A lower bound from overlapping impurity models for a 12-site piece of the triangular lattice in the Hubbard model

The sites, with one orbital each, lie on a triangular grid:

 1   2
   3   4       5   6
     7   8   9  10
  11  12

The 19 nearest-neighbour bonds are 1–2–3–4, 5–6, 7–8–9–10, 11–12, 1–3, 2–4, 3–7, 4–7, 4–8, 5–9, 5–10, 6–10, 7–11, 7–12 and 8–12. The Hamiltonian is H = −t Σ hᵢⱼ + U Σ nᵢ↑nᵢ↓, where hᵢⱼ = Σσ (c†ᵢσ cⱼσ + h.c.) hops along a bond. Here t = 1 and U = 1, so energies are in units of t.

We bound E₀, the lowest energy of this finite lattice model with 12 electrons, by writing H as small impurity models plus free electrons.

Bounds are rounded outwards (lower ones down, upper ones up). Gaps and their percentages come from the printed numbers.

The one-electron levels are −3.569, −2.612, −2.023, −0.679, −0.120, 0.484, 0.691, 1, 1.241, 1.552, 1.843 and 2.193, so 12 free electrons close a shell below a gap of 0.207. The best determinant found, which breaks spin symmetry with |n↑ − n↓| up to 0.26, gives −13.907 and a Lanczos vector of spin 0 over 853,776 determinants gives E₀ ≤ −14.090. The difference, 0.183, serves as the correlation energy.

Let P be the spin-summed density matrix of free electrons at a temperature τ. For τ = 0.5, the best of seven tried for single sites, the chemical potential is 0.40 and the occupations, each rounded from its full value, are over 1.99 (×2), 1.98, 1.79, 1.48, 0.92, 0.72, 0.46, 0.31, 0.18, 0.11 and 0.05. In P, site i is tied to just one other orbital, its bath fᵢ ∝ Σ Pᵢⱼcⱼ over j ≠ i. Since n↑n↓ = 0.5(n − 1)² + 0.5(n − 1), we take from H, for each site, the two-orbital piece 0.5(nᵢ − 1)² − vΣσ(c†ᵢσfᵢσ + h.c.) + a(nᵢ − 1) + b(Σσ f†ᵢσfᵢσ − 1), with fᵢ normalized. What remains has no interaction, and the lowest energies of all the parts add up to a lower bound, although the fᵢ overlap. A piece's lowest energy is taken over all electron numbers. Below, fᵢ is row i of 100P, rounded and without its smallest entries, for the first of the equivalent sites; v, a and b are tuned; and the slack is the piece's mean in the symmetry-averaged trial state less its bound.

sites | fᵢ ∝ | v | a | b | energy ≥ | slack
1 | 48c₂ + 43c₃ − 20c₄ − 11c₇ − 8c₈ + 7c₁₂ + 6c₉ − 3c₆ + 2c₁₁ | 0.3 | −0.37 | −0.23 | −0.4068 | 0.052
2 | 48c₁ + 37c₃ + 37c₄ − 13c₇ − 6c₈ − 4c₁₂ − 2c₁₁ | 0.28 | −0.18 | −0.24 | −0.3646 | 0.088
3 | 43c₁ + 37c₂ + 37c₇ + 35c₄ − 12c₈ − 12c₁₂ − 6c₉ + 2c₅ + 2c₁₀ − 2c₁₁ | 0.37 | −0.25 | −0.36 | −0.5351 | 0.062
4 | 39c₈ + 37c₂ + 36c₇ + 35c₃ − 20c₁ − 17c₁₁ − 16c₁₂ + 4c₆ − 4c₉ − 3c₅ − 3c₁₀ | 0.38 | −0.35 | −0.34 | −0.5501 | 0.056
5, 10 | 45c₆ + 44c₁₀ + 40c₉ − 5c₈ + 4c₁₁ − 3c₄ − 3c₁₂ + 2c₃ | 0.29 | 0.01 | −0.34 | −0.4296 | 0.052
6 | 45c₅ + 45c₁₀ − 21c₉ − 11c₈ + 4c₄ + 4c₇ − 3c₁ + 3c₁₂ | 0.3 | −0.41 | −0.23 | −0.4112 | 0.043
7 | 42c₁₁ + 37c₃ + 36c₄ + 36c₁₂ + 29c₈ − 13c₂ − 11c₁ − 8c₉ + 4c₆ | 0.4 | −0.24 | −0.41 | −0.5975 | 0.048
8 | 48c₉ + 39c₄ + 38c₁₂ + 29c₇ − 19c₁₁ − 12c₃ − 11c₆ − 8c₁ − 6c₂ − 5c₅ − 5c₁₀ | 0.42 | −0.47 | −0.36 | −0.6303 | 0.043
9 | 48c₈ + 40c₅ + 40c₁₀ − 21c₆ − 8c₇ − 8c₁₁ + 6c₁ − 6c₃ − 4c₄ − 3c₁₂ | 0.36 | −0.47 | −0.29 | −0.5240 | 0.035
11 | 50c₁₂ + 42c₇ − 19c₈ − 17c₄ − 8c₉ + 4c₅ + 4c₁₀ + 2c₁ − 2c₂ − 2c₃ | 0.33 | −0.37 | −0.24 | −0.4615 | 0.070
12 | 50c₁₁ + 38c₈ + 36c₇ − 16c₄ − 12c₃ + 7c₁ − 4c₂ − 3c₅ + 3c₆ − 3c₉ − 3c₁₀ | 0.39 | −0.35 | −0.35 | −0.5691 | 0.038

The 12 pieces add up to at least −5.9094. H's one-body matrix less theirs has eigenvalues e = −1.703, −0.997, −0.329, 0.652, 0.741, 0.760, 0.762, 0.767, 1.179, 1.476, 1.717 and 2.145, and the remainder is Σ e(n − 1) over those orbitals. With 12 electrons Σ e(n − 1) is at least −8.923, so E₀ ≥ −8.923 − 5.9094 = −14.8324. The 12 pieces' slacks add up to 0.639, which is 86% of the 0.7424 between this and the upper bound. The pieces take so much hopping that the gap at the Fermi level shrinks from 0.207 to almost nothing in the remainder.

With P unrounded, τ sets how far the baths reach. A piece can also be a bond with its baths (orthogonalized to it and each other), any one-body terms and tuned shares of U. Each bound is found and verified in about 0.3 s for sites and 2.2 s for bonds, and gaps are shares of the correlation energy.

τ | neighbours' share of Σ Pᵢⱼ², i ≠ j | E₀ ≥ from 12 sites | gap | E₀ ≥ from 19 bonds | gap
0.1 | 80% | −14.887 | 436% | −14.356 | 145%
0.2 | 83% | −14.847 | 414% | −14.405 | 172%
0.3 | 86% | −14.825 | 402% | −14.410 | 175%
0.5 | 91% | −14.819 | 398% | −14.423 | 182%
0.7 | 95% | −14.829 | 404% | −14.434 | 188%
1 | 98% | −14.845 | 413% | −14.452 | 198%
2 | 99.7% | −14.883 | 433% | −14.492 | 220%

Without baths, the bounds and gaps are −16.534 (1336%) for sites, −16.065 (1079%) for bonds, −15.144 (576%) for triples and −14.666 (315%) for connected sets of four. At best, −14.356 ≤ E₀ ≤ −14.090. At other U, the best of those temperatures give:

U | best determinant | E₀ ≤ | τ | E₀ ≥ from sites | gap | τ | E₀ ≥ from bonds | gap
0.5 | −15.4612 | −15.5073 | 0.1 | −15.8250 | 689% | 0.1 | −15.6132 | 230%
2 | −10.944 | −11.570 | 1 | −12.992 | 227% | 0.1 | −12.268 | 112%
4 | −6.681 | −7.947 | 1 | −10.412 | 195% | 2 | −9.182 | 98%
8 | −3.650 | −4.622 | 2 | −7.432 | 289% | 2 | −5.728 | 114%